Glauber dynamics of the hard-core gas on the diamond lattice

Every site of the diamond lattice (each site has 4 neighbours) has a particle (●) or none (○). A configuration's weight has a factor 0 per bond with both ends occupied and 1/3 per particle. At rate 1 each site is redrawn given the rest. Bound the generator's least nonzero decay rate Δ, for all large periodic systems whose sides are multiples of 6 cells.

All bounds and ranges are rounded outwards (lower limits down, upper ones up). The percentage width comes from the printed bounds.

Dobrushin's bound. A one-site difference between two coupled copies heals at rate 1. It spreads to a neighbour no faster than its influence, the total variation by which it changes that neighbour's law. So Δ ≥ 1 − Σ influence. Throughout, outside neighbours are treated as independent, even if shared or adjacent, which only adds cases. A site's law, as one neighbour (the partner) changes, with one row for each value of its odds:
other neighbours | odds ●:○ without the partner | P(●) if the partner is ●, ○ | influence
●●● | 0:1 | 0, 0 | 0
○○○ | 1:3 | 0, 1/4 | 1/4
Here 1 − (4·1/4) is 0, so it fails.

Pairs. Minus the generator is a sum H of projectors hₓ = 1 − (conditional average over site x), which commute unless adjacent, so H² ≥ H + Σ{h,h′} over bonds. Also {h,h′} ≥ −c(h + h′), with c the two sites' maximal correlation given the rest. The largest distinct values:
their odds without each other | joint weights | c²
1:3, 1:3 | [[0,1], [1,3]] | 1²/(1·4·1·4) = 1/16
So the largest c equals the largest influence, and this gains nothing on Dobrushin.

Clusters. A semidefinite program shares the products in H² among the bonds and the connected sets of k sites, so that each set's Σb{h,h′} + Σah is ≥ 0 for every boundary. Then Δ ≥ 1 − Σa, summed over the sets that contain a site.
k | shapes | boundary cases | Δ ≥ (each a constant) | Δ ≥ (each a depends on the neighbours) | unknowns in the latter | seconds
2 | 1 | 2 | none | none | 1 | 0.01
3 | 1 | 7 | 0.128 | 0.128 | 5 | 0.01
4 | 2 | 18 | 0.233 | 0.233 | 11 | 0.03
5 | 3 | 49 | 0.321 | 0.321 | 25 | 0.1
Without the positive products of non-neighbours, k = 5 gives 0.0671.

Upper bound. Δ ≤ ⟨H²⟩/⟨H⟩ for any test function. Take Σεₓuₓ, with u = 1, 0 on ●, ○ and ε alternating in sign. With dₓ = hₓuₓ, the ratio is 1 + 2Σ_bonds Re(ε*ε′)⟨dd′⟩/Σ_sites |ε|²⟨d²⟩. Each average lies between its extremes over all boundary conditions of a surrounding patch:
patch | ⟨d²⟩ | ⟨dd′⟩ | Δ ≤
8 sites (0.01 s) | 0.071 to 0.17 | 0.0086 to 0.0376 | 0.798
10 sites (0.01 s) | 0.071 to 0.17 | 0.0086 to 0.0376 | 0.798
14 sites (0.01 s) | 0.071 to 0.138 | 0.0086 to 0.0338 | 0.751
20 sites (0.4 s) | 0.071 to 0.124 | 0.0086 to 0.0303 | 0.723
Per cell, the last is 1 + (−8·0.0086)/(2·0.124). So 0.321 ≤ Δ ≤ 0.723, a width of 56% of the upper bound.